Bounds on the Coulomb energies of Fe²⁴⁺ in its 2¹P state

Fe²⁴⁺ has H = −½∇₁² − ½∇₂² − 26/r₁ − 26/r₂ + 1/r₁₂, in atomic units, in the continuum, with a fixed nucleus. ψ is its lowest ¹P state of odd parity, 2¹P. Enclose ⟨1/r₁ + 1/r₂⟩ and ⟨1/r₁₂⟩, using Hylleraas trial functions φ: exponentials times polynomials in r₁, r₂ and r₁₂, integrated in interval arithmetic. Bounds are rounded outwards. Widths are taken from the printed bounds; other table entries, intermediate steps and diagnostics use unrounded values.

Temple's L and the floor β are rounded down. The table's values of τ are rounded up.

Dropping the repulsion lowers every level, so the second ¹P level of Fe²⁴⁺ is above the bare 1s3p energy, β = −338(1 + 1/9) = −3380/9 ≈ −375.56. The 286-term function has the energy U = −415.89942429 and variance 0.00104, so Temple gives L = U − 0.00104/40.34 ≈ −415.8994501.

φ = z₂ exp(−26r₁ − 12.5r₂) + (1 ↔ 2) has E ≈ −415.888971, so by Eckart its angle to the 2¹P state has tan θ ≤ τ = √((E − L)/(β − E)) = √(0.010480/40.333) ≈ 0.01612. Expanding ⟨ψ|A|φ⟩ about either state shows that their means differ by at most τ(Δ + Δ_ψ), with Δ and Δ_ψ the standard deviations of A in φ and ψ. For A ≥ 0, Cauchy–Schwarz also gives Weinhold's ⟨A⟩ ≥ (a − τΔ)²/(a(1 + τ²)). By the virial theorem, ψ's kinetic energy is ⟨T⟩ ≤ −L = 415.9.

For A = 1/r₁ + 1/r₂, φ's direct term is 129/4 and its exchange term 0, so the mean is a ≈ 32.25, with Δ = 26.25. Hardy's inequality gives A² ≤ 16T, so with the lower bound found next Δ_ψ² ≤ 6654 − 31.40², and ⟨A⟩ ≤ 32.25 + 0.01612×(26.25 + 75.29) ≈ 33.89. From below, ⟨A⟩ ≥ (32.25 − 0.01612×26.25)²/(32.25×1.0003) ≈ 31.

For A = 1/r₁₂, φ's direct term is 6.087 and its exchange term 0.3993, so the mean is a ≈ 6.486, with Δ = 5.228. Hardy's inequality gives A² ≤ 4T, so with the lower bound found next Δ_ψ² ≤ 1664 − 6.316², and ⟨A⟩ ≤ 6.486 + 0.01612×(5.228 + 40.3) ≈ 7.220. From below, ⟨A⟩ ≥ (6.486 − 0.01612×5.228)²/(6.486×1.0003) ≈ 6.316.

Each row takes the same L, and all terms up to a total degree, with the exponents (26, 12.5) from degree 1 and (28.5, 15.5) from degree 6. The coefficients minimize E, but at degree 1 they are then rounded to two digits:
degree | terms | seconds | E − L | τ | ⟨1/r₁ + 1/r₂⟩ in φ | in ψ | ⟨1/r₁₂⟩ in φ | in ψ
0 | 1 | 0.74 (mostly shared set-up) | 0.0105 | 0.0162 | 32.25 | [31.4, 33.9] | 6.486 | [6.31, 7.22]
1 | 4 | 0.13 | 0.00461 | 0.0107 | 32.24 | [31.6, 33.4] | 6.456 | [6.34, 6.95]
2 | 10 | 0.20 | 0.00122 | 0.00549 | 32.24 | [31.95, 32.80] | 6.448 | [6.39, 6.70]
3 | 20 | 0.28 | 0.000321 | 0.00283 | 32.24 | [32.09, 32.53] | 6.446 | [6.41, 6.58]
4 | 35 | 0.53 | 0.000106 | 0.00162 | 32.240 | [32.15, 32.41] | 6.4457 | [6.429, 6.520]
6 | 84 | 2.9 | 2.72×10⁻⁵ | 0.000822 | 32.240 | [32.19, 32.33] | 6.4456 | [6.437, 6.483]
8 | 165 | 7.5 | 2.60×10⁻⁵ | 0.000803 | 32.240 | [32.19, 32.33] | 6.4456 | [6.437, 6.483]
10 | 286 | 23 | 2.58×10⁻⁵ | 0.000800 | 32.240 | [32.19, 32.33] | 6.4456 | [6.437, 6.482]

The last intervals are 0.43% and 0.70% of their middles wide. From degree 6 on, most of E − L is Temple's own gap U − L, so that only a better L would help much. The largest function's spreads are 26.3 and 5.15, against the bounds on Δ_ψ of 75.0 and 40.3. What follows uses the last row. The virial theorem also ties the two: 26⟨1/r₁ + 1/r₂⟩ = ⟨1/r₁₂⟩ − 2E₀. That puts ⟨1/r₁ + 1/r₂⟩, which is −dE₀/dZ, in [32.2398, 32.2416], 78 times narrower than the direct interval.